Band bottom of a hexagonal array of antidots with space group P6₃/mcm

A particle in the infinite continuum has H = −∇²/(4π²) + V. The cell is spanned by two unit vectors 120° apart and a perpendicular one of length 0.8. With centres in fractional coordinates, V = 3 in balls of radius 0.15 centred at (0, 1/4, 3/4), (0, 3/4, 1/4), (1/4, 0, 3/4), (1/4, 1/4, 1/4), (3/4, 0, 1/4) and (3/4, 3/4, 3/4); and V = 0 elsewhere. Bound its least energy E₀.

Bounds are rounded outwards (lower ones down, upper ones up), and each term in a sum's upper bound is rounded up. Percentage widths come from the printed numbers.

The balls fill f = 6×(4π/3)×0.15³/(0.8×√3/2) ≈ 0.12243 of the cell. So ⟨V⟩ ≈ 0.36729, its variance is σ² ≈ 0.9670, and 0 ≤ E₀ ≤ 0.368. Wave vectors are listed in the reciprocal basis, so exp(2πi G·r) is periodic for integers G = (h, j, l), and |G|² = (4/3)[h² + hj + j² + 1.171875l²]. The ground state is periodic, and every wave but the constant has kinetic energy t = |G|² ≥ 4/3. Temple's bound is ⟨V⟩ − σ²/(4/3 − ⟨V⟩) ≥ −0.64, no better than min V. Capping all those t at 4/3 lowers H to 4/3 + V minus 4/3 times the projector on the constant. So E is a lower bound if 4/3 + V − E is positive, with harmonic mean at least 4/3. At E = 0.116 that mean is 1/(0.12243/(4/3 + 2.884) + 0.87757/(4/3 − 0.116)) ≈ 1.3335.

The Fourier coefficients are V(G) = V f F S, where F = 3(sin x − x cos x)/x³ at x = 2π|G| × radius, and S is the mean of exp(−2πi G·r) over the centres. Let w sum |V(G)|² over a set of equivalent G, so that by Parseval the w total σ². Among the first shells, it vanishes for (0, 0, 1), (1, 0, 1) and (2, 0, 1). Off the constant, H ≥ t, so by the Schur complement any E below 4/3 with Σ w/(t − E) ≤ ⟨V⟩ − E is a lower bound. Try E = 0.163, with F and w calculated from unrounded values:

G | count | t | x | F | S | w | w/(t − 0.163) ≤
(1, 0, 0) | 6 | 4/3 | 1.09 | 0.886 | 0.333 | 0.070674 | 0.0604
(1, 1, 0) | 6 | 4 | 1.88 | 0.687 | −0.333 | 0.04244 | 0.0111
(2, 0, 0) | 6 | 16/3 | 2.18 | 0.600 | −0.333 | 0.03235 | 0.0063
(1, 1, 1) | 12 | 5.5625 | 2.22 | 0.586 | 0.667 | 0.24669 | 0.0457
(0, 0, 2) | 2 | 6.25 | 2.36 | 0.544 | −1 | 0.079928 | 0.0132

The remaining 0.4949, or 51% of σ², has t ≥ 91/12 and adds at most 0.0667. The total, 0.2034, is under ⟨V⟩ − E ≥ 0.2042, so E₀ ≥ 0.163, which beats 0.116.

Now keep all waves below t = Λ, and write [g] for a function's matrix in them. Schur's bound subtracts ([V²] − [V]²)/(Λ − E) from [V]. Capping the kinetic energy at Λ replaces [V] by [1/(Λ + V − E)]⁻¹ − Λ + E, since a positive g is at least [1/g]⁻¹. Either way, E is a lower bound if t plus that matrix has no eigenvalue below E.

waves | Λ | Ritz (upper) | Schur | capped | width/(⟨V⟩ − E₀) | time
1 | 4/3 | 0.37 | −0.25 | 0.11 | 229% | 3 ms
21 | 4 | 0.32 | 0.12 | 0.20 | 106% | 4 ms
47 | 6.90 | 0.266 | 0.224 | 0.232 | 30% | 6 ms
149 | 14.1 | 0.2553 | 0.2441 | 0.2455 | 8.6% | 26 ms
393 | 26.9 | 0.2549 | 0.2494 | 0.2497 | 4.6% | 0.2 s
977 | 148/3 | 0.2536 | 0.2516 | 0.2517 | 1.7% | 2.2 s

So 0.2517 ≤ E₀ ≤ 0.2536. The table's percentages take ⟨V⟩ − E₀ as 0.11369. From 149 waves on, the width falls about as Λ^−1.3. The Ritz state has kinetic energy 0.082, and 5.7% of its weight in the balls, which fill 12%.

Second-order perturbation theory has Σw/t ≈ 0.05301 + 0.01061 + 0.00607 + 0.04435 + 0.01279, plus at most 0.0653. Its energy, in [0.175, 0.241], is provably too low.

At other strengths:

V scaled by | ⟨V⟩ | capped, one wave | E₀ from 393 waves
−1 | −0.367 | −1.922 | [−0.591, −0.576]
0.25 | 0.092 | 0.060 | [0.0825, 0.0831]
1 | 0.367 | 0.116 | [0.2497, 0.2549]
4 | 1.469 | 0.148 | [0.491, 0.524]